Two-sided bounds on the π ionization energies of 4-hydroxybenzylideneimidazolinone

4-Hydroxybenzylideneimidazolinone, C₁₀H₈N₂O₂, has the SMILES O=C1NC=N/C1=C\c1ccc(O)cc1, whose order numbers its heavy atoms. It is held planar, with these (y, z) in Å: O1 (−1.90, −3.68), C2 (−0.74, −3.31), N3 (0.40, −4.13), C4 (1.52, −3.31), N5 (1.27, −2.04), C6 (−0.14, −1.94), C7 (−0.90, −0.82), C8 (−0.52, 0.58), C9 (0.82, 1.02), C10 (1.12, 2.37), C11 (0.10, 3.33), O12 (0.34, 4.67), C13 (−1.24, 2.91), C14 (−1.54, 1.56), H on O12 (1.30, 4.82). The other hydrogens lie on the outer bisectors, with N–H = 1.01 Å and C–H = 1.09 Å. Ĥ is the Coulomb Hamiltonian of 8 of its 16 valence π electrons (90 electrons in all are frozen) in 8 orbitals: π₅² π₆² π₇² π₈² of Hartree–Fock (RHF) in 6-31G, and the lowest 4 of the 6 virtual π combinations closest to the STO-3G space. Its rounded integrals define a finite-basis problem, not the continuum one. Energies are in eV, with totals counted from E(RHF) = −641.683 Eh. The Fock levels are π₅ −12.10 (33% on N3), π₆ −10.03 (16% each on C10 and N5), π₇ −9.64 (31% on C13), π₈ −7.86 (19% on C6), π₉ 2.90 (27% on C7), π₁₀ 6.09 (29% on C14), π₁₁ 6.49 (22% on C11) and π₁₂ 7.36 (28% on C4). Percentages are uncertified weights of orbitals on atoms and, below, of vectors in excitations i → a of the RHF determinant (only the largest are listed).

ψ is the lowest of 1764 ¹A′ states (in Cs). Bound the vertical ionization energies I₁ ≤ I₂ ≤ …, counted within each symmetry, to ²A″ states of C₁₀H₈N₂O₂⁺ in the same orbitals, with trial spaces of up to n + 1 holes and n particles (1h, 2h1p, …) and sharp floors under higher levels. Bounds are rounded outwards. Widths are taken from the printed bounds; other table entries, intermediate steps and diagnostics use unrounded values.

As exceptions, the intervals for I + ε and comparisons between bounds come from the printed numbers. In the tables, the Ritz value θ₁ is an upper bound, and so is rounded up.

A converged Temple bound fixes ψ's energy at −1.3159. Counted from there, Ritz values θ_j are upper bounds on I_j. Let W be the Gram matrix of their residuals, with W₁₁ = σ₁². Let β_m be level m + 1, rounded down after an untimed diagonalization and proved by a Cholesky factorization, so that I_(m+1) ≥ β_m. If θ_m < β_m, the eigenvalues of the m×m matrix θ_j δ_jk − W_jk/√((β_m − θ_j)(β_m − θ_k)) are lower bounds on I₁ to I_m (Lehmann; Temple for m = 1).

²A″ has 2352 states, beginning with 92% π₈ hole, 89% π₇ hole, 87% π₆ hole and 85% π₅ hole, and β₁ = 9.62, β₂ = 9.88 and β₃ = 11.63. The bare π₈ hole has θ = 7.859 + 1.316, and 21% of its variance is from 2h1p terms; its largest part is 17% π₇² π₈ → π₁₀². At 4h3p, θ₁ = 7.898, θ₂ = 9.647, W₁₁ = 0.8182, W₂₂ = 0.7586 and |W₁₂| = 0.01776. Temple gives I₁ ≥ 7.898 − 0.8182/(9.62 − 7.898) ≈ 7.42. For m = 2 the diagonal is 7.898 − 0.8182/1.982 = 7.49 and 9.647 − 0.7586/0.233 = 6.39, and the coupling 0.01776/√(1.982×0.233) = 0.0261, so I₁ ≥ 6.38 and I₂ ≥ 7.48.
space | size | ms | θ₁ | σ₁ | I₁ ≥ (m = 1) | I₁ ≥ (m = 2) | I₁ ≥ (m = 3) | I₂ without β₁ | I₃ without β₂
1h | 4 | 10 | 9.18 | 4.96 | −46.07 | – | −73.45 | [−22.27, 10.96] | [−0.81, 11.35]
2h1p | 68 | 7 | 8.74 | 4.27 | −11.91 | – | −11.79 | [−4.13, 10.48] | [2.44, 10.82]
3h2p | 412 | 14 | 7.94 | 1.37 | 6.81 | 0.67 | 7.42 | [8.65, 9.69] | [8.80, 9.96]
4h3p | 1176 | 160 | 7.90 | 0.905 | 7.42 | 6.38 | 7.67 | [9.25, 9.65] | [9.38, 9.92]
5h4p | 1940 | 800 | 7.8785 | 0.177 | 7.8604 | 7.8627 | 7.8700 | [9.615, 9.629] | [9.872, 9.891]
6h5p | 2284 | 990 | 7.8780 | 0.0782 | 7.8744 | 7.8748 | 7.8763 | [9.6251, 9.6277] | [9.8859, 9.8902]
At 3h2p, m = 3 is 2.2 times as tight as Temple. At 3h2p, m = 2 is 6.4 times looser than Temple.

The best bounds, including those from β, compare with Koopmans' theorem (ε is the Fock level, as rounded) as follows, for the distinct tabulated levels enclosed to within 2 eV:
state | largest part | I | width/I | Koopmans' −ε | I + ε
1 ²A″ | 92% π₈ hole | [7.8763, 7.8780] | 0.022% | 7.86 | [0.0163, 0.0180]
2 ²A″ | 89% π₇ hole | [9.6251, 9.6277] | 0.027% | 9.64 | [−0.0149, −0.0123]
3 ²A″ | 87% π₆ hole | [9.8859, 9.8902] | 0.043% | 10.03 | [−0.1441, −0.1398]